The 2pπ level of SH¹⁶⁺ at R = 0.15 bohr

An electron in ℝ³ has H = −½Δ − 16/r_A − 1/r_B in atomic units, with A and B fixed 0.15 apart. In ξ = (r_A+r_B)/0.15 and η = (r_B−r_A)/0.15, 2pπ has axial angular momentum m = 1, no node in ξ and no node in η. We enclose the 2pπ eigenvalue E.

Bounds are rounded outwards (lower ones down, upper ones up). Gaps and percentages come from the printed numbers, unless stated otherwise.

At R = 0 the level is the 2p state of charge 17, at −289/8. At large R, 2pπ becomes A's n = 2 parabolic state with n₁ = 0, n₂ = 0, at −32. The united-atom series −289/8 + (578/15)R² estimates −35.26, without proof.

With E = −(800/9)p², 2r_Ar_B(H−E) splits into
X = −∂(ξ²−1)∂ + 1/(ξ²−1) + p²(ξ²−1) − 2.55ξ on ξ > 1 and Y = −∂(1−η²)∂ + 1/(1−η²) + p²(1−η²) − 2.25η on |η| < 1.
Let α be X's lowest eigenvalue, and β Y's lowest. Both grow with p, and they cancel at the p of 2pπ. So any p and λ with α ≥ λ ≥ −β prove E ≥ −(800/9)p², and the reverse inequalities prove the reverse.

For a lower bound take p = 0.635 and λ = −2.05, and put ν = 2.55/2p = 255/127 and x = 1.27(ξ−1). Expand in Laguerre functions, f = √x e^(−x/2) Σ cₖLₖ⁽¹⁾(x), whose squared norms go as the binomials C(k+1,1). X is the diagonal 2.54(k+1) − ν(ν−1) − 2.55, plus D†D with D = x d/dx + x/2 − 128/127, minus 0.635/(x+2.54). D†D is a sum of squares that link neighbouring k. The last term is −1/4 plus more squares, since f²x/(x+2.54) is the minimum of (f−d)² + xd²/2.54 over a second series d with coefficients dₖ. Dropping the squares that reach k ≥ 2 can only lower X + 2.05. It leaves a diagonal tail ≥ 4.84 and this form, exact in the proof and rounded here:
−0.2337c₀² + 4.613c₁² + (0.5079c₀ + 2c₁)² + 0.25(c₀ − d₀)² + 0.5(c₁ − d₁)² + 0.1969(d₀ − d₁)².
Gaussian elimination, here and below on the exact form, gives the pivots 0.447 (d₀), 0.134 (c₀), 0.520 (d₁), 1.22 (c₁). Each negative one counts an eigenvalue under λ, and with no negative pivot, α ≥ −2.05.

On series Σ (2l+1)uₗPₗ⁽¹⁾(η) of associated Legendre functions, Y − 2.05 has the form Σ C(l+1,2)[(2l+1)(l²+l−4.3)uₗ² + 2.25(l+2)(uₗ−uₗ₊₁)² + 0.403225(l+2)(l+3)(uₗ−uₗ₊₂)²/(2l+3)]. Dropping the squares that reach l ≥ 5 leaves a tail ≥ 25.7 and this symmetric 4×4 band matrix:
l | diagonal | to l+1 | to l+2 | pivot
1 | 0.8177 | −6.75 | −0.9677 | 0.818
2 | 62.71 | −27 | −3.456 | 6.99
3 | 418.9 | −67.5 | – | 243
4 | 1484 | – | – | 1453
With no negative pivot, β ≥ 2.05 and E ≥ −(800/9)(0.635)² ≥ −35.85.

For an upper bound keep every square, but set the coefficients with k ≥ 2 or l ≥ 5 to zero, which can only raise α and β. At p = 0.63, λ = −2.07 and ν = 85/42, X + 2.07 gives
−0.2820c₀² + 4.476c₁² + (0.5238c₀ + 2c₁)² + 2(−0.4762c₁)² + 0.25(c₀ − d₀)² + 0.5(c₁ − d₁)² + 0.1984(d₀ − d₁)² + 0.5952d₁²,
which is about −0.19 at (d₀, c₀, d₁, c₁) = (4, 7, 0, −1), so α < −2.07. Y − 2.07 gives Σ C(l+1,2)[(2l+1)(l²+l−4.32)uₗ² + 2.25(l+2)(uₗ−uₗ₊₁)² + 0.3969(l+2)(l+3)(uₗ−uₗ₊₂)²/(2l+3)], which is about −238 at (u₁, u₂, u₃, u₄) = (100, 11, 1, 0). So β < 2.07 and E < −35.28.

Keeping N Laguerre and L Legendre terms, and tuning p, gives these bounds on E. The spreads are the distances between the two bounds on α, and on β, at the true p.
N | L | α spread | β spread | lower | upper | gap/(−E) | time
0 | 0 | – | – | −73.0 | none | – | 6 ms
2 | 2 | 0.008 | 0.5 | −40.4 | −35.3 | 14% | 7 ms
2 | 4 | 0.008 | 0.0002 | −35.556 | −35.484 | 0.20% | 8 ms
3 | 4 | 0.0007 | 0.0002 | −35.5152 | −35.5070 | 0.023% | 6 ms
4 | 6 | 0.0001 | 1×10⁻⁸ | −35.50983 | −35.50898 | 0.0024% | 9 ms
5 | 6 | 2×10⁻⁵ | 1×10⁻⁸ | −35.50941 | −35.50925 | 0.00045% | 9 ms
6 | 6 | 4×10⁻⁶ | 1×10⁻⁸ | −35.509337 | −35.509300 | 0.00010% | 7 ms
8 | 6 | 3×10⁻⁷ | 1×10⁻⁸ | −35.5093166 | −35.5093137 | 8.2×10⁻⁶% | 8 ms
The first row, with no squares, solves 4p + 1.275/p − 1.625625/p² = 3.05. With long cuts but one whole group of squares omitted, the bound is −60.0 without 2.25(1−η) (69% too low), −38.7 without p²(1−η²) (9.0% too low), −36.8 without D†D (3.6% too low) and −36.49 without the differences of the dₖ (2.8% too low). The estimate −35.26 was 0.70% too high.

Uncertified, the eigenfunctions of X and Y for 2pπ have ⟨ξ⟩ = 2.947, ⟨ξ²⟩ = 10.38, ⟨η⟩ = 0.219 and ⟨η²⟩ = 0.228. So ⟨1/r_A⟩ = (40/3)(2.947 + 0.219)/(10.38 − 0.228) = 4.16, ⟨1/r_B⟩ = (40/3)(2.947 − 0.219)/(10.38 − 0.228) = 3.58. Their unrounded values give ⟨−½Δ⟩ = 34.6 and, by the virial theorem, dE/dR = 6.2.

Changing the number of η nodes from 0, cuts that reach a gap of 0.01% before rounding give:
level | ξ, η nodes | p | N | L | E
2pπ | 0, 0 | 0.63 | 4 | 4 | [−35.512, −35.508]
3dπ | 0, 1 | 0.43 | 4 | 5 | [−16.085, −16.083]
4fπ | 0, 2 | 0.32 | 4 | 6 | [−9.0391, −9.0386]
5gπ | 0, 3 | 0.26 | 5 | 6 | [−5.7822, −5.7820]
6hπ | 0, 4 | 0.21 | 6 | 7 | [−4.0146, −4.0145]